Random isotopes in a harmonic pyrochlore lattice: the zero-point energy

Atoms of mass 1 on the infinite pyrochlore lattice (corner-sharing tetrahedra) have one displacement x each. A site has 6 neighbours. A bond costs ½K(x_i − x_j)², with K = 1, and each site has a tether x². Independently, with probability 1/5, each atom has its mass multiplied by 1/4.
Bound the quantum ground-state energy per atom, e, with ħ = 1.

Bounds and ranges, including those in percent, are rounded outwards (lower ends down, upper ends up). Gaps and other percentages come from the printed bounds.

Let ξ = 1 or 4 be the factor on an atom's inverse mass, so that ξ_k = ⟨ξᵏ⟩ = 1.6, 4, 13.6, 52, 205.6. With D the force-constant matrix in mass-weighted coordinates, e = ½ tr √D per atom. This is 1.393833 to 1.393834 if every ξ = 1, and 2.787667 to 2.787668 if every ξ = 4. It is jointly concave in the ξ's and, as a trace norm, jointly convex in their square roots. By Jensen's inequality, the uniform crystal with ξ = 1.6 gives e ≤ 1.7631, and that with ξ = 1.44 = ⟨√ξ⟩² gives e ≥ 1.6726. The latter is also the energy of two pure domains, up to rounding.

At most μ₀ = 1 mode per atom can have ω > 0. The moments μ_k = tr Dᵏ per atom are sums over closed walks on the atoms. Staying has the weight 8/m, and stepping along a bond −K/m. Using one atom j times brings a factor ξ_j:
μ₁ = 8ξ₁ = 12.8
μ₂ = 64ξ₂ + 6ξ₁² = 271.36
μ₃ = 512ξ₃ + 144ξ₁ξ₂ − 12ξ₁³ = 7835.648
μ₄ = 4096ξ₄ + 1536ξ₁ξ₃ + 774ξ₂² − 324ξ₁²ξ₂ + 12ξ₁⁴ = 255560.2432
μ₅ = 32768ξ₅ + 15360ξ₁ξ₄ + 15600ξ₂ξ₃ − 2640ξ₁²ξ₃ − 2700ξ₁ξ₂² + 240ξ₁³ξ₂ = 8706590.72

Now 2e sums ω over the modes, and μ_k sums ω²ᵏ. By Hölder's inequality, e ≤ ½√(μ₀μ₁) ≤ 1.7889 and e ≥ ½√(μ₁³/μ₂) ≥ 1.3899. Polynomials that are nonnegative for ω ≥ 0 and have no odd power beyond ω, summed over the modes, do better:
(ω − 3)²(ω − 6)²(ω² + 18ω + 99) = ω⁶ − 108ω⁴ + 6075ω² − 26244ω + 32076 ≥ 0, so 52488e ≤ 32076μ₀ + 6075μ₁ − 108μ₂ + μ₃, or e ≤ 1.6836.
ω(ω − 3)²(ω − 6)²(11ω³ + 198ω² + 1251ω + 2916) = 11ω⁸ − 1026ω⁶ + 33291ω⁴ − 539460ω² + 944784ω ≥ 0, so 1889568e ≥ 539460μ₁ − 33291μ₂ + 1026μ₃ − 11μ₄, or e ≥ 1.6402.

Such polynomials with n double roots need the moments up to μ_2n, and the best roots are Gauss nodes. The moments are exact, from an expansion in the fluctuations of ξ with the listed number of terms.
n | μ_2n/μ_(2n−1) | terms | e ≥ | e ≤ | gap/upper bound | seconds from n − 1 to n
2 | 32.6 | 370 | 1.642 | 1.682 | 2.4% | 0.003
3 | 34.7 | 3108 | 1.6612 | 1.6760 | 0.88% | 0.007
4 | 35.4 | 24306 | 1.6709 | 1.6741 | 0.19% | 0.04
5 | 35.9 | 186426 | 1.67306 | 1.67386 | 0.048% | 0.4
6 | 36.4 | 1408224 | 1.67346 | 1.67380 | 0.020% | 6
In all, 1.67346 ≤ e ≤ 1.67380.

The random mixture lies 0.05% to 0.08% above two pure domains, so zero-point motion strictly favours demixing. At other probabilities, with n = 5 or the domains for the lower bound:
probability | μ₁ | μ₂ | e ≥ | e ≤ | excess over domains
0.1 | 10.4 | 170.14 | 1.53321 (domains) | 1.53396 | at most 0.049%
0.25 | 14 | 322.375 | 1.74298 | 1.74376 | 0.03% to 0.09%
0.5 | 20 | 581.5 | 2.09191 | 2.09269 | 0.05% to 0.10%
0.75 | 26 | 847.375 | 2.44022 | 2.44068 | 0.04% to 0.07%
0.9 | 29.6 | 1010.14 | 2.648840 | 2.648992 | 0.020% to 0.027%